Shooting with a truncated series for a Coulomb-plus-linear potential in five dimensions

(a) A particle in five dimensions has H = −∇² + V with V = r/10 − 2/r (ħ²/2m = 1). E₀ is its lowest energy. Enclose E₀ with a few terms of a Taylor series.
(b) As in (a), with V = r/5 − 2/r.

(a) The ground state has no node, so work among radial states. Here ∇²ψ = ψ″ + 4ψ′/r, with weight r⁴.

Solve (H − E)Pφ = 0 by a series P = Σcₙrⁿ with c₀ = 1, and cut it off, leaving (H − E)Pφ = Rφ. If P > 0 and R ≥ 0, Barta's inequality gives E₀ ≥ E. If R ≤ 0 up to a first zero of P, then Pφ cut off there is a trial state, and E₀ ≤ E.

With E = 1/10 and φ = e^(−r), n(n + 3)cₙ = 2ncₙ₋₁ − (11/10)cₙ₋₂ + (1/10)cₙ₋₃. So c₁ = 2/4 = 1/2 and c₂ = (2 − 11/10)/10 = 9/100. Stopping there,
  P = 9r²/100 + r/2 + 1 > 0
  R = 9r³/1000 − 49r²/1000 + 9r/100 = (9/1000)r(r − 49/18)² + 839r/36000 ≥ 0
so E₀ ≥ 1/10 = 0.1.

With E = 3/10 and φ = e^(−r), n(n + 3)cₙ = 2ncₙ₋₁ − (13/10)cₙ₋₂ + (1/10)cₙ₋₃. So c₁ = 2/4 = 1/2, c₂ = (2 − 13/10)/10 = 7/100 and c₃ = (21/50 − 13/20 + 1/10)/18 = −13/1800. Stopping there,
  P(19) = 1 + 19/2 + 2527/100 − 89167/1800 < 0
  −R = 13r⁴/18000 − 59r³/3600 + 889r²/9000 = (13/18000)r²(r − 295/26)² + 5431r²/936000 ≥ 0 up to r = 19
so E₀ ≤ 3/10 = 0.3.

So 0.100 ≤ E₀ ≤ 0.300, a gap of 38% of the kinetic energy (0.527). Numerically (uncertified) E₀ ≈ 0.1375. On the same scale the lower bound misses it by 7.1%, and the upper by 31%.

(b) With E = 1/4 and φ = e^(−r), n(n + 3)cₙ = 2ncₙ₋₁ − (5/4)cₙ₋₂ + (1/5)cₙ₋₃. So c₁ = 2/4 = 1/2 and c₂ = (2 − 5/4)/10 = 3/40. Stopping there,
  P = 3r²/40 + r/2 + 1 > 0
  R = 3r³/200 + r²/160 + r/40 ≥ 0
so E₀ ≥ 1/4 = 0.25.

With E = 1/2 and φ = e^(−r), n(n + 3)cₙ = 2ncₙ₋₁ − (3/2)cₙ₋₂ + (1/5)cₙ₋₃. So c₁ = 2/4 = 1/2, c₂ = (2 − 3/2)/10 = 1/20 and c₃ = (3/10 − 3/4 + 1/5)/18 = −1/72. Stopping there,
  P(11) = 1 + 11/2 + 121/20 − 1331/72 < 0
  −R = r⁴/360 − 37r³/1200 + 31r²/360 = (1/360)r²(r − 111/20)² + 79r²/144000 ≥ 0 up to r = 11
so E₀ ≤ 1/2 = 0.5.

So 0.250 ≤ E₀ ≤ 0.500, a gap of 36% of the kinetic energy (0.702). Numerically (uncertified) E₀ ≈ 0.4442. On the same scale the lower bound misses it by 28%, and the upper by 7.9%.